Rotating before bounding: the transverse-field Ising model on an open chain of five sites

Each site has a spin ½ with Pauli matrices X, Y, Z, and a string is a product of these. Enclose the lowest eigenvalue E₀ of
  (a) H = Z₁Z₂ + Z₂Z₃ + Z₃Z₄ + Z₄Z₅ − X₁ − X₂ − X₃ − X₄ − X₅
  (b) H = −3Z₁Z₂ + 2Z₂Z₃ + 2Z₃Z₄ − 3Z₄Z₅ − 5X₁ − X₂ − 4X₃ − X₄ − 5X₅

Bounds, including intermediate ones, are rounded outwards (lower ones down, upper ones up). Percentages come from the rounded numbers as printed.

(a) A sum Σ aP of mutually anticommuting strings squares to Σ a², so it is at least −√(Σ a²). Splitting the terms into such groups,
  −X₂ + Z₁Z₂ ≥ −√(1 + 1) = −√2
  −X₃ + Z₂Z₃ ≥ −√(1 + 1) = −√2
  −X₄ + Z₃Z₄ ≥ −√(1 + 1) = −√2
  −X₅ + Z₄Z₅ ≥ −√(1 + 1) = −√2
  −X₁ ≥ −1
and E₀ ≥ −1 − 4√2 ≥ −6.6569.

A unitary U = exp(iθG/2) keeps the spectrum but changes this bound, so G and θ can be chosen to improve it. A string P that anticommutes with G becomes U†PU = cP + i·sPG, where c = cos θ and s = sin θ. G = Y₂Z₃ with c = 0.6, s = −0.8 sends
  Z₁Z₂ → 0.6Z₁Z₂ − 0.8Z₁X₂Z₃, Z₂Z₃ → 0.6Z₂Z₃ − 0.8X₂, −X₂ → −0.6X₂ − 0.8Z₂Z₃, −X₃ → −0.6X₃ + 0.8Y₂Y₃
and gives H′ = 0.6Z₁Z₂ − 0.8Z₁X₂Z₃ − 0.2Z₂Z₃ − 1.4X₂ + Z₃Z₄ + Z₄Z₅ − X₁ − 0.6X₃ + 0.8Y₂Y₃ − X₄ − X₅.
G = Y₃Z₄ with c = 0.96, s = 0.28 sends
  −0.8Z₁X₂Z₃ → −0.768Z₁X₂Z₃ − 0.224Z₁X₂X₃Z₄, −0.2Z₂Z₃ → −0.192Z₂Z₃ − 0.056Z₂X₃Z₄, Z₃Z₄ → 0.96Z₃Z₄ + 0.28X₃, −0.6X₃ → −0.576X₃ + 0.168Z₃Z₄, −X₄ → −0.96X₄ − 0.28Y₃Y₄
and gives H″ = 0.6Z₁Z₂ − 0.768Z₁X₂Z₃ − 0.224Z₁X₂X₃Z₄ − 0.192Z₂Z₃ − 0.056Z₂X₃Z₄ − 1.4X₂ + 1.128Z₃Z₄ − 0.296X₃ + Z₄Z₅ − X₁ + 0.8Y₂Y₃ − 0.96X₄ − 0.28Y₃Y₄ − X₅.

Grouping again,
  −X₁ − 0.768Z₁X₂Z₃ ≥ −1.261
  −1.4X₂ + 0.6Z₁Z₂ + 0.8Y₂Y₃ ≥ −1.721
  −0.296X₃ − 0.192Z₂Z₃ − 0.28Y₃Y₄ ≥ −0.451
  −0.96X₄ − 0.224Z₁X₂X₃Z₄ − 0.056Z₂X₃Z₄ + 1.128Z₃Z₄ ≥ −1.5
  −X₅ + Z₄Z₅ ≥ −1.415
so E₀ ≥ −6.348.

For an upper bound, use the original H and start from the state with X₁ = X₂ = X₃ = X₄ = X₅ = 1. Apply U in turn for
  G = Z₃Y₄, c₁ = 15/17, s₁ = −8/17
  G = Z₄Y₅, c₂ = 15/17, s₂ = −8/17
  G = Y₂Z₃, c₃ = 15/17, s₃ = −8/17
  G = Y₁Z₂, c₄ = 15/17, s₄ = −8/17
Only products of the fixed strings have nonzero means in the starting state, so ⟨Z₁Z₂⟩ = s₄ = −8/17, ⟨Z₂Z₃⟩ = s₃ = −8/17, ⟨Z₃Z₄⟩ = s₁ = −8/17, ⟨Z₄Z₅⟩ = s₂ = −8/17, ⟨X₁⟩ = c₄ = 15/17, ⟨X₂⟩ = c₃c₄ = 225/289, ⟨X₃⟩ = c₁c₃ = 225/289, ⟨X₄⟩ = c₁c₂ = 225/289, ⟨X₅⟩ = c₂ = 15/17. This gives ⟨H⟩ = −8/17 − 8/17 − 8/17 − 8/17 − 15/17 − 225/289 − 225/289 − 225/289 − 15/17 = −1729/289 ≤ −5.9826.

Hence −6.348 ≤ E₀ ≤ −5.9826, a gap of 6.1% of the trial energy's depth below the spectrum's mean (at 0). Numerically (uncertified) E₀ ≈ −6.0267, so the lower bound has 88% of the slack.

(b) Grouping the terms,
  −5X₁ − 3Z₁Z₂ ≥ −√(25 + 9) = −√34
  −4X₃ + 2Z₂Z₃ ≥ −√(16 + 4) = −2√5
  −X₄ + 2Z₃Z₄ ≥ −√(1 + 4) = −√5
  −5X₅ − 3Z₄Z₅ ≥ −√(25 + 9) = −√34
  −X₂ ≥ −1
and E₀ ≥ −1 − 3√5 − 2√34 ≥ −19.3702.

G = Z₂Y₃ with c = 0.96, s = −0.28 sends
  2Z₂Z₃ → 1.92Z₂Z₃ − 0.56X₃, 2Z₃Z₄ → 1.92Z₃Z₄ − 0.56Z₂X₃Z₄, −X₂ → −0.96X₂ + 0.28Y₂Y₃, −4X₃ → −3.84X₃ − 1.12Z₂Z₃
and gives H′ = −3Z₁Z₂ + 0.8Z₂Z₃ − 4.4X₃ + 1.92Z₃Z₄ − 0.56Z₂X₃Z₄ − 3Z₄Z₅ − 5X₁ − 0.96X₂ + 0.28Y₂Y₃ − X₄ − 5X₅.

Grouping again,
  −5X₁ − 3Z₁Z₂ ≥ −5.831
  −0.96X₂ + 0.8Z₂Z₃ − 0.56Z₂X₃Z₄ ≥ −1.37
  −4.4X₃ + 0.28Y₂Y₃ + 1.92Z₃Z₄ ≥ −4.809
  −X₄ ≥ −1
  −5X₅ − 3Z₄Z₅ ≥ −5.831
so E₀ ≥ −18.841.

For an upper bound, use the original H and start from the state with X₁ = X₂ = X₃ = X₄ = X₅ = 1. Apply U in turn for
  G = Y₁Z₂, c₁ = 15/17, s₁ = 8/17
  G = Z₄Y₅, c₂ = 15/17, s₂ = 8/17
  G = Z₂Y₃, c₃ = 12/13, s₃ = −5/13
  G = Y₃Z₄, c₄ = 12/13, s₄ = −5/13
Then ⟨Z₁Z₂⟩ = s₁ = 8/17, ⟨Z₂Z₃⟩ = s₃c₄ = −60/169, ⟨Z₃Z₄⟩ = c₃s₄ = −60/169, ⟨Z₄Z₅⟩ = s₂ = 8/17, ⟨X₁⟩ = c₁ = 15/17, ⟨X₂⟩ = c₁c₃ = 180/221, ⟨X₃⟩ = c₃c₄ = 144/169, ⟨X₄⟩ = c₂c₄ = 180/221, ⟨X₅⟩ = c₂ = 15/17. This gives ⟨H⟩ = −3·(8/17) + 2·(−60/169) + 2·(−60/169) − 3·(8/17) − 5·(15/17) − 180/221 − 4·(144/169) − 180/221 − 5·(15/17) ≤ −18.1044.

Hence −18.841 ≤ E₀ ≤ −18.1044, a gap of 4.1% of the trial energy's depth below the spectrum's mean (at 0). Numerically E₀ ≈ −18.3239, so the lower bound has 70% of the slack.